Cutting a C₂₄H₁₆ hydrocarbon with five hexagons into fragments: lower bounds in the Hubbard model

The molecule is C₂₄H₁₆, with the SMILES C=C1C=C2C=CC3=CC=CC4=CC(=CC5=CC=CC=C5)C(=C1)C2=C34. Its 24 carbons, numbered in that order, have one π orbital each, and the 28 bonds are 1–2–…–20, 21–22, 23–24, 2–22, 4–23, 7–24, 11–24, 13–21, 15–20 and 21–23. The Hamiltonian is H = −t Σ hᵢⱼ + U Σ nᵢ↑nᵢ↓, where hᵢⱼ = Σσ (c†ᵢσ cⱼσ + h.c.) hops along a bond. Here t = 1 and U = 2, so energies are in units of t.

We bound E₀, the lowest energy of this finite lattice model with 24 π electrons, using interacting pieces of at most six atoms.

Bounds are rounded outwards (lower ones down, upper ones up), unless marked “about”. Gaps and percentages come from the printed numbers.

From above, the best determinant found, which breaks spin symmetry with |n↑ − n↓| up to 0.75, gives −21.088 and a matrix-product state of bond dimension 300 gives E₀ ≤ −22.392, with a hopping energy of −31.0. For a lower bound, put xᵢ = nᵢ − 1 and qᵢ = xᵢ²/2. Since Σxᵢ = 0, the on-site terms equal 2Σqᵢ. If H is cut into pieces, E₀ is at least the sum of their lowest eigenvalues, each taken over all electron numbers N and spins S (Anderson's bound).

Start with the bonds. Each term is shared equally among those of the 28 pieces that contain it. Like pieces share a row.

piece | how many | N, S | energy ≥
−h₁₂ + 2q₁ + (2/3)q₂ | 1 | 2, 0 | −1.4416
−h₂₃ + (2/3)q₂ + q₃ | 14 | 2, 0 | −1.6263
−h₄,₂₃ + (2/3)(q₄ + q₂₃) | 6 | 2, 0 | −1.6943
−h₅₆ + q₅ + q₆ | 7 | 2, 0 | −1.5616

So E₀ ≥ −1.4416 − 14×1.6263 − 6×1.6943 − 7×1.5616 = −45.3068. The pieces' ground states disagree: ⟨q₂⟩ is 0.171 in {1, 2} but 0.199 in {2, 22} (the symmetry-averaged trial state has 0.194). Moving a little of a term to the piece where it contributes the higher energy raises the sum.

The next table tunes the shares, then adds a free-electron piece that spans the whole graph (its minimum is −Σ|one-electron levels|), and then lets overlapping pieces trade terms Sᵢ·Sⱼ, xᵢxⱼ and longer hops that cancel in the sum. A piece that lies inside a larger one is dropped. A linking piece is a bond that those rings miss, with its neighbours if that makes at most six.

pieces | how many | atoms in each | equal | tuned | free piece | trades | gap/hopping energy | seconds
bonds | 28 | 2 | −45.31 | −45.28 | −30.06 | −30.06 | 25% | 7.2
stars (an atom and its neighbours) | 23 | 3–4 | −28.01 | −25.57 | −25.46 | −25.29 | 9.3% | 9.7
connected triples | 41 | 3 | −30.99 | −29.46 | −26.84 | −26.77 | 14% | 20
hexagons with linking pieces | 8 | 4–6 | −27.40 | −26.17 | −25.10 | −24.67 | 7.3% | 26
connected sets of four | 68 | 4 | −31.19 | −25.28 | −25.20 | −24.42 | 6.5% | 84
bonds with all their neighbours | 27 | 4–6 | −27.97 | −24.91 | −24.83 | −23.59 | 3.9% | 98

For the bonds with all their neighbours, the three steps remove 55%, 1% and 22% of the equal shares' gap. The connected sets of four end above the hexagons with linking pieces, although the latter have up to six atoms. Without the free piece, the tuned bonds do worse than simply dropping U, which gives about −32.74.

Here is a whole certificate on the hexagons with linking pieces, with the shares from the column “free piece” rounded. A piece's slack is its mean in the trial state less its bound.

piece | copies | N, S | energy ≥ | slack
−0.9h₁₂ − 0.5(h₂₃ + h₂,₂₂) + 2q₁ + 2.3q₂ | 1 | tie, 3 to 5 electrons | −1.491 | 0.114
−0.3(h₂₃ + h₂,₂₂ + h₄,₂₃ + h₂₁,₂₃) − 0.4h₃₄ − 0.6h₂₁,₂₂ − 0.3q₂ + 2(q₃ + q₂₂) + 1.2q₄ + 1.8q₂₁ + 1.3q₂₃ | 1 | 6, 0 | −1.523 | 0.555
−0.5h₄₅ − 0.1(h₄,₂₃ + h₂₃,₂₄) − 0.9h₅₆ − 0.6h₆₇ − 0.3h₇,₂₄ + 0.8q₄ + 2(q₅ + q₆) + 1.2q₇ + 0.7q₂₄ | 1 | 6, 0 | −1.986 | 0.364
−0.5(h₇₈ + h₁₀,₁₁) − 0.1h₇,₂₄ − 0.9(h₈₉ + h₉,₁₀) + 0.8q₇ + 2(q₈ + q₉ + q₁₀) + 0.7q₁₁ − 0.1q₂₄ | 1 | 6, 0 | −2.362 | 0.233
−0.5h₁₁,₁₂ − 0.3(h₁₁,₂₄ + h₂₃,₂₄) − 0.2h₁₂,₁₃ − 0.1h₂₁,₂₃ + 1.3q₁₁ + 1.8q₁₂ − 0.1q₁₃ + 0.7q₂₃ + 1.4q₂₄ | 1 | 6, 0 | −0.975 | 0.458
−0.5(h₁₂,₁₃ + h₁₃,₂₁) − 0.6h₁₃,₁₄ − 0.1h₁₄,₁₅ + 0.2(q₁₂ + q₂₁) + 2.2q₁₃ + q₁₄ − 0.1q₁₅ | 1 | 5, 1/2 | −1.306 | 0.193
−0.1h₁₃,₁₄ − 0.7(h₁₄,₁₅ + h₁₅,₁₆ + h₁₅,₂₀) − 0.1q₁₃ + q₁₄ + 2.4q₁₅ | 1 | tie, 4 to 6 electrons | −1.890 | 0.182
−0.2(h₁₅,₁₆ + h₁₅,₂₀) − (h₁₆,₁₇ + h₁₇,₁₈ + h₁₈,₁₉ + h₁₉,₂₀) − 0.3q₁₅ + 2(q₁₆ + q₁₇ + q₁₈ + q₁₉ + q₂₀) | 1 | 6, 0 | −3.897 | 0.127
−0.1(h₁₂ + h₅₆ + h₈₉ + h₉,₁₀ + h₁₅,₁₆ + h₁₅,₂₀) − 0.2(h₂₃ + h₂,₂₂ + h₁₄,₁₅) − 0.6(h₃₄ + h₄,₂₃ + h₇,₂₄ + h₂₁,₂₃ + h₂₃,₂₄) − 0.5(h₄₅ + h₇₈ + h₁₀,₁₁ + h₁₁,₁₂ + h₁₃,₂₁) − 0.4(h₆₇ + h₂₁,₂₂) − 0.7h₁₁,₂₄ − 0.3(h₁₂,₁₃ + h₁₃,₁₄) | 1 | free | −9.793 | 0.605

So E₀ ≥ −1.491 − 1.523 − 1.986 − 2.362 − 0.975 − 1.306 − 1.890 − 3.897 − 9.793 = −25.223. The slacks add up to 2.831, which is this certificate's gap, and 21% of that lies in the free piece. The best entry in the table of all the cuts gives −23.59 ≤ E₀ ≤ −22.392.